Consistent marginals for the spin-(1, ½) XX two-leg ladder with single-ion anisotropy and a field along x

Each cell n ∈ ℤ has spins aₙ and bₙ of lengths 1 and ½ (ħ = 1), and

H = Σₙ [aˣₙaˣₙ₊₁ + aʸₙaʸₙ₊₁ + bˣₙbˣₙ₊₁ + bʸₙbʸₙ₊₁ + 0.5 [aˣₙbˣₙ + aʸₙbʸₙ + (aᶻₙ)²] − 0.75 (aˣₙ + bˣₙ)].

Bound the ground-state energy per cell, e, by requiring a cluster's density matrix to look translation invariant.

Gaps and percentages come from the printed, rounded numbers, unless stated otherwise.

On the consecutive sites a₁, b₁, a₂, b₂, a₃ (written a₁…a₃), sharing each term equally among its copies gives

K = (1/2) (aˣ₁aˣ₂ + aʸ₁aʸ₂ + aˣ₂aˣ₃ + aʸ₂aʸ₃) + bˣ₁bˣ₂ + bʸ₁bʸ₂ + (1/4) (aˣ₁bˣ₁ + aʸ₁bʸ₁ + aˣ₂bˣ₂ + aʸ₂bʸ₂) + (1/6) [(aᶻ₁)² + (aᶻ₂)² + (aᶻ₃)²] − (1/4) (aˣ₁ + aˣ₂ + aˣ₃) − (3/8) (bˣ₁ + bˣ₂),

whose translates add up to H. The lowest of the 108 levels of K is −1.8037. So e ≥ −1.804 (bounds are verified and rounded outwards). Averaged over translations, the true state has the same reduced density matrix (marginal) on a₁b₁a₂ and a₂b₂a₃, and minimizing ⟨K⟩ under that condition raises the bound to −1.637. To see what matters, each row below requires one more operator to have the same mean on all its copies in the cluster. Each was picked for its gain and simplicity, from up to 13 tried at that step. Any last rows that gained almost nothing are left out.

operator | copies' means in the previous optimal density matrix | e ≥ | part of the full gain so far | lost if only this row is dropped (from unrounded values)
aˣₙ | 0.80, −0.71, 0.82 | −1.664 | 84% | 57%
(aᶻₙ)² | 0.37, 0.44, 0.35 | −1.652 | 91% | 6%
aˣₙbˣₙ + aʸₙbʸₙ | −0.429, −0.381 | −1.648 | 93% | 3%
(aˣₙ)² | 0.747, 0.763, 0.746 | −1.647 | 94% | 0.6%
bˣₙ | 0.053, −0.002 | −1.646 | 95% | 1%
aᶻₙbˣₙaᶻₙ₊₁ | 0.004, −0.008 | −1.645 | 95% | 0.8%

The multipliers of these conditions add terms that cancel between translates. Rounded, they give the certificate

K′ = 0.5 (aˣ₁aˣ₂ + aʸ₁aʸ₂) + 0.5 (aˣ₂aˣ₃ + aʸ₂aʸ₃) + bˣ₁bˣ₂ + bʸ₁bʸ₂ + 0.06 (aˣ₁bˣ₁ + aʸ₁bʸ₁) + 0.44 (aˣ₂bˣ₂ + aʸ₂bʸ₂) + 0.54 (aᶻ₂)² − 0.04 (aᶻ₃)² − 0.16 aˣ₁ − 0.43 aˣ₂ − 0.16 aˣ₃ − 0.3 bˣ₁ − 0.45 bˣ₂ − 0.06 (aˣ₁)² + 0.14 (aˣ₂)² − 0.08 (aˣ₃)² + 0.22 aᶻ₁bˣ₁aᶻ₂ − 0.22 aᶻ₂bˣ₂aᶻ₃.

The lowest of the 108 levels of K′ is −1.6487. So e ≥ −1.649. The last row's −1.645 uses the multipliers before rounding, and the full −1.637 uses all the conditions, in separate certificates.

Matrix-product states of bond dimension χ give e ≤ −1.376 (χ = 2), −1.465 (χ = 4), −1.493 (χ = 8) and −1.497 (χ = 16 to 32). The best product state found has −1.374, so the correlation energy is about 0.123. The table's three lower bounds impose no condition, equal means for the terms of H, and equal marginals. The gap from the third to −1.497 is given relative to the correlation energy.

best cluster tried of each length | states | no condition | terms of H | marginals | gap | time
a₁…b₂ | 36 | −1.796 | −1.796 | −1.796 | 243% | 0.4 s
a₁…a₃ | 108 | −1.804 | −1.647 | −1.637 | 114% | 0.2 s
b₁…a₄ | 216 | −1.857 | −1.583 | −1.551 | 44% | 1 s

Hence −1.551 ≤ e ≤ −1.497. The lower bound comes from the marginals on b₁…a₄, by a separate certificate that is not printed. On b₁…a₄, operators outside H close 37% of the gap left at −1.583.

uncertified mean | optimum on 5 spins | on 6 | trial state
aˣₙaˣₙ₊₁ + aʸₙaʸₙ₊₁ | −1.150 | −1.119 | −1.044
bˣₙbˣₙ₊₁ + bʸₙbʸₙ₊₁ | −0.423 | −0.295 | −0.264
aˣₙbˣₙ + aʸₙbʸₙ | −0.391 | −0.460 | −0.467
(aᶻₙ)² | 0.399 | 0.417 | 0.430
aˣₙ | 0.066 | 0.084 | 0.124
bˣₙ | 0.024 | 0.069 | 0.102
(aˣₙ)² | 0.770 | 0.729 | 0.648
aᶻₙbˣₙaᶻₙ₊₁ | −0.002 | −0.008 | −0.014

The optimum has entropy 0.01 bits on a₁…a₃ but 2.01 on a₁b₁a₂, a drop that no translation-invariant state can have. On b₁…a₄ the drop is 0.89 bits.

With coefficient g on O = aˣₙ + bˣₙ, equal marginals within a₁…a₃ and freshly optimized trial states with χ ≤ 16 give:

g | e ≥ | e ≤ | product state | gap | ⟨O⟩ at the optimum | in the trial state
−0.375 | −1.615 | −1.435 | −1.292 | 126% | 0.036 | 0.103
−0.75 | −1.637 | −1.497 | −1.374 | 114% | 0.090 | 0.227
−1.125 | −1.688 | −1.607 | −1.512 | 85% | 0.195 | 0.365
−1.5 | −1.802 | −1.772 | −1.705 | 45% | 0.432 | 0.514
−2.25 | −2.2844 | −2.2765 | −2.2514 | 31% | 0.841 | 0.832